Is there a gap in a qubit chain with the move 0110 ↔ 1100?

Each site of an infinite chain has the states |0⟩, |1⟩, and H = Σhᵢ, where hᵢ acts on 4 consecutive sites as P₁ + P₂, with orthogonal projectors on
P₁: 2|0110⟩ − |1100⟩
P₂: |1110⟩
Bound Δ, the infimum of the positive spectrum over all finite defects and domain walls between zero-energy states.

All bounds are rounded outwards (lower ones down, upper ones up). The percentage width comes from the printed bounds, as does the percentage after “at least”, which is rounded down.

The moves conserve the count N(1). Up to period 3, the repeating patterns on which no term acts are 0, 1, 01 and 001.

Upper bounds. H maps a finite defect in such patterns only to other shapes and positions of it, and any positive level among these is at least Δ (z is the Bloch phase per step, tried at ±1). A search of hundreds of defects for low levels gave these examples:
- …111 0 111… cannot move. On it H = 1.
- …0101 10 111… and …0101 1100 111… form a closed class, which stays in place. On it 5H = [[4,−2], [−2,6]]. Here the lowest level is (5 − √5)/5 ≤ 0.5528.
- …000 11 000… only hops, in steps of 1. On it 5H = 5 − 2z − 2z⁻¹. At z = 1 this is 1/5.

On 5 sites, h₁+h₂ splits the strings on which it acts into connected classes:
00110 01100 11000: [[4,−2,0], [−2,5,−2], [0,−2,1]]/5, eigenvalues 0, 3/5, 7/5
01101 11001: [[4,−2], [−2,1]]/5, eigenvalues 0, 1
01110 (and 2 more with this spectrum): 1
10110 11100: [[4,−2], [−2,6]]/5, characteristic polynomial 5x² − 10x + 4, eigenvalues (5 − √5)/5, (5 + √5)/5

On 7 sites, h₁+h₂+h₃+h₄ has these lowest classes:
0000110 0001100 0011000 0110000 1100000: [[4,−2,0,0,0], [−2,5,−2,0,0], [0,−2,5,−2,0], [0,0,−2,5,−2], [0,0,0,−2,1]]/5, characteristic polynomial x(25x² − 40x + 11)(25x² − 60x + 31), eigenvalues 0, (4 − √5)/5, (6 − √5)/5, (4 + √5)/5, (6 + √5)/5
0001101 0011001 0110001 1100001: [[4,−2,0,0], [−2,5,−2,0], [0,−2,5,−2], [0,0,−2,1]]/5, characteristic polynomial x(x − 1)(25x² − 50x + 17), eigenvalues 0, (5 − 2√2)/5, 1, (5 + 2√2)/5
0010110 0011100 (and 5 more with this spectrum): [[4,−2], [−2,6]]/5, characteristic polynomial 5x² − 10x + 4, eigenvalues (5 − √5)/5, (5 + √5)/5
0100110 0101100 0111000 (and 1 more with this spectrum): [[4,−2,0], [−2,5,−2], [0,−2,6]]/5, eigenvalues 2/5, 1, 8/5
0110110 0111100 1100110 1101100 1111000: [[8,−2,−2,0,0], [−2,6,0,0,0], [−2,0,5,−2,0], [0,0,−2,5,−2], [0,0,0,−2,6]]/5, characteristic polynomial (x − 2)(625x⁴ − 2500x³ + 3525x² − 2050x + 404), eigenvalues 0.416, 0.863, 1.14, 1.58, …
1000110 1001100 1011000 1110000: [[4,−2,0,0], [−2,5,−2,0], [0,−2,5,−2], [0,0,−2,6]]/5, characteristic polynomial 125x⁴ − 500x³ + 685x² − 370x + 64, eigenvalues 0.330, 0.733, 1.27, 1.67

A short certificate, checked exactly, is M = 0.3{h₁,h₂} + 0.4{h₂,h₃} + 0.3{h₃,h₄} + 0.5{h₁,h₃} + 0.5{h₂,h₄} + {h₁,h₄} + ΣᵢΣ_P aᵢ(P) Pᵢ ≥ 0, where h = ΣP:
projector | a₁, a₂, a₃, a₄ | 1 − Σa
P₁ | 0.12, 0.25, 0.3, 0.14 | 0.19
P₂ | 0.2, 0.2, 0.2, 0.21 | 0.19
The anticommutators have total weight 1 at each distance up to 3, as in H², and farther terms commute and have products ≥ 0. So the translates of M add up to at most H² − 0.19H, and Δ ≥ 0.19.

Lower bounds. Let εₘ be the least nonzero level of m consecutive terms with open ends. Terms more than 3 apart commute, so their products are ≥ 0, and ‖h‖ ≤ 1. Squaring the block and adding its translates, as Knabe did, then gives Δ ≥ (mεₘ − 3²)/(m − 3), which no length below makes positive. More flexibly, a semidefinite program makes Σᵢⱼhᵢhⱼ/(m − |i − j|) − γΣhᵢ/m + Y⊗1 − 1⊗Y ≥ 0 on the block, where Y acts on the excited states of m − 1 terms, within each class of strings that they connect. Over all translates Y cancels and only distant products are missing, so H² ≥ γH and Δ ≥ γ.
m | largest matrix | εₘ ≥ | in the class of | unknowns in Y | γ | seconds
4 | 5 | 0.3301 | 1000110 | 34 | 0.199999 | 0.09
5 | 9 | 0.2920 | 10000110 | – | not run | 0.02
6 | 14 | 0.2687 | 100000110 | – | not run | 0.03
7 | 20 | 0.2533 | 1000000110 | – | not run | 0.06
8 | 28 | 0.2426 | 10000000110 | – | not run | 0.1
9 | 48 | 0.2349 | 100000000110 | – | not run | 0.2

What mattered at m = 4. Each version of that inequality is limited by a worst block state (uncertified), whose products at distance 0, 1, … add up to about the best γ, in units of its energy. With Y = 0 it has 17, 38, 33, 12% of its energy on successive terms, whereas Y forces equal shares.
version | % of its energy in the leading parts of h | products by distance | γ
Y = 0 | P₁: 83, P₂: 17 | 1.000, −0.893, ≈0, ≈0 | 0.106
full | P₁: 100 | 1.000, −0.800, ≈0, ≈0 | 0.199999

So 0.199999 ≤ Δ ≤ 1/5, a width of under 0.001% of the upper bound. The level ε₉ exceeds Δ by at least 17%.